From DQG towards DQG+T1+T2, one inequality at a time: NCCO, (5e, 5o)

The model geometry is planar Cs, with these bond lengths in Å: C1–O 1.17; C1–C2 1.41; C2–N 1.17. Angles: O–C1–C2 138°, N–C2–C1 167°. Dihedral: O–C1–C2–N 180°. H is the Coulomb Hamiltonian of 5 electrons in the 5 natural orbitals of a ²A′ CASSCF/cc-pVDZ solution, with 11 inner orbitals (11 a′) kept full. This finite model is defined by its integrals in double precision, and its lower bounds say nothing about the continuum.

Orbitals (Cs labels; main atomic weights):
1 (a″): π(C–O, C–C, C–N); O 2p 31%, C1 2p 28%, C2 2p 24%
2 (a″): π(C1–O, C2–N); O 2p 34%, N 2p 33%, C2 2p 25%
3 (a′): in-plane π*(C1–O); C1 2p 52%, C1 2s 18%
4 (a″): π*(C1–O, C2–N); N 2p 33%, C1 2p 27%, O 2p 21%
5 (a″): π*(C–O, C–C, C–N); C1 2p 35%, C2 2p 31%, N 2p 18%

The determinant Φ with occupations |22100⟩ and unpaired spins up lies at −204.9723 hartree. E is H's lowest doublet eigenvalue, in millihartree (mEh) from there, and −E will be called the correlation energy. Starting from the DQG lower bound, how much does each short violated inequality of type T1 or T2 buy?

Energy bounds are rounded outwards (lower ones down, upper ones up). The gaps and percentages that follow come from the printed numbers, and are rounded up where marked ≤.

⟨H⟩ is linear in the one- and two-electron density matrices (the moments), so its minimum under conditions that every state obeys is a lower bound, here certified in interval arithmetic. The minimizing moments are called the optimum. With annihilators a, occupations n = a†a and their total N, ⟨B†B⟩ ≥ 0 for any linear combination B of monomials aa (D), a†a† (Q) or a†a (G). For aaa (T1) or a†aa (T2), the three-electron terms cancel in ⟨B†B + BB†⟩ ≥ 0. With S_z = S = 1/2, the sum rules are ⟨X(N↑ − 3)⟩ = ⟨X(N↓ − 2)⟩ = ⟨XS₊⟩ = 0 for X = 1 or a†a.

Full CI (35 ²A′ functions) gives a state Ψ with the leading weights |22100⟩ 0.928, |11111⟩ 0.029, |20120⟩ 0.022, |02120⟩ 0.0095, |20102⟩ 0.0041, |02102⟩ 0.0039 and occupations 1.940, 1.916, 1.000, 0.096, 0.048. Ψ proves E ≤ −65.1004 and is numerically exact, so a lower bound's gap to that is its own slack. DQG gives E ≥ −65.973, a gap of 1.3% of the correlation energy, and DQG+T1+T2 gives E ≥ −65.1006 (≤ 0.00031%, in 1.7 s). Each step below finds a few monomials that expose a violation in the last optimum, imposes the condition on all their combinations (a small block of its matrix), and minimizes again. Progress is given as a share of the way from DQG to DQG+T1+T2. Moments are uncertified, and those of the DQG optimum include the occupations 1.940, 1.914, 1.000, 0.096, 0.050.

Step 1. The optimum violates T2 on orbitals 1 [π(C–O, C–C, C–N)], 4 [π*(C1–O, C2–N)] and 5 [π*(C–O, C–C, C–N)]. Take B₁ = a†₁↑a₄↓a₁↓ and B₂ = a†₅↑a₅↓a₄↓ (braces are anticommutators).
rounded mean of | Ψ | DQG
{B₁†, B₁} = (1−n₁↑)n₁↓n₄↓ + n₁↑(1−n₁↓)(1−n₄↓) = n₁↑ − n₁↑n₁↓ − n₁↑n₄↓ + n₁↓n₄↓ | 0.0127 | 0.0074
{B₂†, B₂} = n₄↓(1−n₅↑)n₅↓ + (1−n₄↓)n₅↑(1−n₅↓) | 0.0010 | −0.0004
{B₁†, B₂} = −[n₄↓ + (1−n₄↓)]a†₁↓a†₅↑a₅↓a₁↑ = −a†₁↓a†₅↑a₅↓a₁↑ | −0.0023 | −0.0038
The last column's −0.0004 for B₂ is already impossible, and the cross term makes it worse. For B = B₁ + 2B₂, ⟨B†B + BB†⟩ = 0.0074 − 4×0.0004 − 4×0.0038 = −0.0094, against 0.0075 in Ψ. Then E ≥ −65.914, up by 0.059, and 6.8% of the way.

Step 2. The optimum violates T1 on orbitals 1 [π(C–O, C–C, C–N)], 4 [π*(C1–O, C2–N)] and 5 [π*(C–O, C–C, C–N)]. Take B₁ = a₅↓a₄↑a₁↑ and B₂ = a₅↑a₄↑a₁↓.
rounded mean of | Ψ | after step 1
{B₁†, B₁} = n₁↑n₄↑n₅↓ + (1−n₁↑)(1−n₄↑)(1−n₅↓) = 1 − n₁↑ − n₄↑ − n₅↓ + n₁↑n₄↑ + n₁↑n₅↓ + n₄↑n₅↓ | 0.0121 | 0.0085
{B₂†, B₂} = n₁↓n₄↑n₅↑ + (1−n₁↓)(1−n₄↑)(1−n₅↑) | 0.0007 | −0.0005
{B₁†, B₂} = [n₄↑ + (1−n₄↑)]a†₁↑a†₅↓a₅↑a₁↓ = a†₁↑a†₅↓a₅↑a₁↓ | 0.0023 | 0.0035
The last column's −0.0005 for B₂ is already impossible, and the cross term makes it worse. For B = B₁ − 2B₂, ⟨B†B + BB†⟩ = 0.0085 − 4×0.0005 − 4×0.0035 = −0.0075, against 0.0057 in Ψ. Then E ≥ −65.860, up by 0.054, and 13% of the way.

Step 3. The optimum violates T1 on orbitals 2 [π(C1–O, C2–N)], 4 [π*(C1–O, C2–N)] and 5 [π*(C–O, C–C, C–N)]. Take B₁ = a₅↑a₄↓a₂↑ and B₂ = a₅↑a₄↑a₂↓.
rounded mean of | Ψ | after step 2
{B₁†, B₁} = n₂↑n₄↓n₅↑ + (1−n₂↑)(1−n₄↓)(1−n₅↑) = 1 − n₂↑ − n₄↓ − n₅↑ + n₂↑n₄↓ + n₂↑n₅↑ + n₄↓n₅↑ | 0.0121 | 0.0086
{B₂†, B₂} = n₂↓n₄↑n₅↑ + (1−n₂↓)(1−n₄↑)(1−n₅↑) | 0.0006 | 0.0002
{B₁†, B₂} = [n₅↑ + (1−n₅↑)]a†₂↑a†₄↓a₄↑a₂↓ = a†₂↑a†₄↓a₄↑a₂↓ | 0.0023 | 0.0035
In the last column the cross term's size exceeds the Cauchy–Schwarz limit √(0.0086×0.0002) = 0.0013. For B = B₁ − 2B₂, ⟨B†B + BB†⟩ = 0.0086 + 4×0.0002 − 4×0.0035 = −0.0046, against 0.0053 in Ψ. Then E ≥ −65.830, up by 0.030, and 16% of the way.

Step 4. The optimum violates T1 on orbitals 1 [π(C–O, C–C, C–N)], 2 [π(C1–O, C2–N)] and 5 [π*(C–O, C–C, C–N)]. Take B₁ = a₅↓a₂↓a₁↑ and B₂ = a₅↑a₂↓a₁↓.
rounded mean of | Ψ | after step 3
{B₁†, B₁} = n₁↑n₂↓n₅↓ + (1−n₁↑)(1−n₂↓)(1−n₅↓) = 1 − n₁↑ − n₂↓ − n₅↓ + n₁↑n₂↓ + n₁↑n₅↓ + n₂↓n₅↓ | 0.0118 | 0.0091
{B₂†, B₂} = n₁↓n₂↓n₅↑ + (1−n₁↓)(1−n₂↓)(1−n₅↑) | 0.0006 | −0.0003
{B₁†, B₂} = [n₂↓ + (1−n₂↓)]a†₁↑a†₅↓a₅↑a₁↓ = a†₁↑a†₅↓a₅↑a₁↓ | 0.0023 | 0.0030
The last column's −0.0003 for B₂ is already impossible, and the cross term makes it worse. For B = B₁ − 2B₂, ⟨B†B + BB†⟩ = 0.0091 − 4×0.0003 − 4×0.0030 = −0.0041, against 0.0050 in Ψ. Then E ≥ −65.776, up by 0.054, and 23% of the way.

Step 5. The optimum violates T1 on orbitals 2 [π(C1–O, C2–N)], 4 [π*(C1–O, C2–N)] and 5 [π*(C–O, C–C, C–N)]. Take B₁ = a₅↓a₄↑a₂↓ and B₂ = a₅↓a₄↓a₂↑.
rounded mean of | Ψ | after step 4
{B₁†, B₁} = n₂↓n₄↑n₅↓ + (1−n₂↓)(1−n₄↑)(1−n₅↓) = 1 − n₂↓ − n₄↑ − n₅↓ + n₂↓n₄↑ + n₂↓n₅↓ + n₄↑n₅↓ | 0.0123 | 0.0097
{B₂†, B₂} = n₂↑n₄↓n₅↓ + (1−n₂↑)(1−n₄↓)(1−n₅↓) | 0.0005 | −0.0002
{B₁†, B₂} = [n₅↓ + (1−n₅↓)]a†₂↓a†₄↑a₄↓a₂↑ = a†₂↓a†₄↑a₄↓a₂↑ | 0.0023 | 0.0031
The last column's −0.0002 for B₂ is already impossible, and the cross term makes it worse. For B = B₁ − 2B₂, ⟨B†B + BB†⟩ = 0.0097 − 4×0.0002 − 4×0.0031 = −0.0035, against 0.0051 in Ψ. Then E ≥ −65.748, up by 0.028, and 26% of the way.

Step 6. The optimum violates T1 on orbitals 1 [π(C–O, C–C, C–N)], 4 [π*(C1–O, C2–N)] and 5 [π*(C–O, C–C, C–N)]. Take B₁ = a₅↑a₄↓a₁↓ and B₂ = a₅↓a₄↓a₁↑.
rounded mean of | Ψ | after step 5
{B₁†, B₁} = n₁↓n₄↓n₅↑ + (1−n₁↓)(1−n₄↓)(1−n₅↑) = 1 − n₁↓ − n₄↓ − n₅↑ + n₁↓n₄↓ + n₁↓n₅↑ + n₄↓n₅↑ | 0.0127 | 0.0099
{B₂†, B₂} = n₁↑n₄↓n₅↓ + (1−n₁↑)(1−n₄↓)(1−n₅↓) | 0.0007 | −0.0001
{B₁†, B₂} = [n₄↓ + (1−n₄↓)]a†₁↓a†₅↑a₅↓a₁↑ = a†₁↓a†₅↑a₅↓a₁↑ | 0.0023 | 0.0028
The last column's −0.0001 for B₂ is already impossible, and the cross term makes it worse. For B = B₁ − 3B₂, ⟨B†B + BB†⟩ = 0.0099 − 9×0.0001 − 6×0.0028 = −0.0078, against 0.0052 in Ψ. Then E ≥ −65.731, up by 0.017, and 28% of the way.

Step 7. The optimum violates T1 on orbitals 1 [π(C–O, C–C, C–N)], 2 [π(C1–O, C2–N)] and 5 [π*(C–O, C–C, C–N)]. Take B₁ = a₅↑a₂↑a₁↓ and B₂ = a₅↓a₂↑a₁↑.
rounded mean of | Ψ | after step 6
{B₁†, B₁} = n₁↓n₂↑n₅↑ + (1−n₁↓)(1−n₂↑)(1−n₅↑) = 1 − n₁↓ − n₂↑ − n₅↑ + n₁↓n₂↑ + n₁↓n₅↑ + n₂↑n₅↑ | 0.0120 | 0.0096
{B₂†, B₂} = n₁↑n₂↑n₅↓ + (1−n₁↑)(1−n₂↑)(1−n₅↓) | 0.0006 | −0.0001
{B₁†, B₂} = [n₂↑ + (1−n₂↑)]a†₁↓a†₅↑a₅↓a₁↑ = a†₁↓a†₅↑a₅↓a₁↑ | 0.0023 | 0.0027
The last column's −0.0001 for B₂ is already impossible, and the cross term makes it worse. For B = B₁ − 3B₂, ⟨B†B + BB†⟩ = 0.0096 − 9×0.0001 − 6×0.0027 = −0.0075, against 0.0036 in Ψ. Then E ≥ −65.706, up by 0.025, and 31% of the way.

Step 8. The optimum violates T1 on orbitals 1 [π(C–O, C–C, C–N)], 2 [π(C1–O, C2–N)] and 4 [π*(C1–O, C2–N)]. Take B₁ = a₄↑a₂↓a₁↑ and B₂ = a₄↓a₂↑a₁↑.
rounded mean of | Ψ | after step 7
{B₁†, B₁} = n₁↑n₂↓n₄↑ + (1−n₁↑)(1−n₂↓)(1−n₄↑) = 1 − n₁↑ − n₂↓ − n₄↑ + n₁↑n₂↓ + n₁↑n₄↑ + n₂↓n₄↑ | 0.0124 | 0.0098
{B₂†, B₂} = n₁↑n₂↑n₄↓ + (1−n₁↑)(1−n₂↑)(1−n₄↓) | 0.0007 | 0.0002
{B₁†, B₂} = [n₁↑ + (1−n₁↑)]a†₂↓a†₄↑a₄↓a₂↑ = a†₂↓a†₄↑a₄↓a₂↑ | 0.0023 | 0.0026
In the last column the cross term's size exceeds the Cauchy–Schwarz limit √(0.0098×0.0002) = 0.0014. For B = B₁ − 3B₂, ⟨B†B + BB†⟩ = 0.0098 + 9×0.0002 − 6×0.0026 = −0.0040, against 0.0049 in Ψ. Then E ≥ −65.699, up by 0.007, and 31% of the way.

Some later steps, taken in the same way:
step | type | the block's lowest eigenvalue | E ≥ | of the way | gap over −E
10 | T1 | −0.00047 | −65.654 | 37% | 0.85%
15 | T1 | −0.00027 | −65.587 | 44% | 0.75%
20 | T1 | −0.00043 | −65.565 | 47% | 0.71%
30 | T2 | −0.00012 | −65.516 | 52% | 0.64%
40 | T1 | −0.000058 | −65.488 | 56% | 0.60%

At step 10, withdrawing the block of step 1, 2, 3, 4, 5, 6, 7 or 8 would cost under 0.001, 0.038, under 0.001, 0.068, 0.011, 0.023, 0.040 or 0.001 mEh. After step 40, the whole matrices still have an eigenvalue of −0.00077 in T1 and −0.0015 in T2.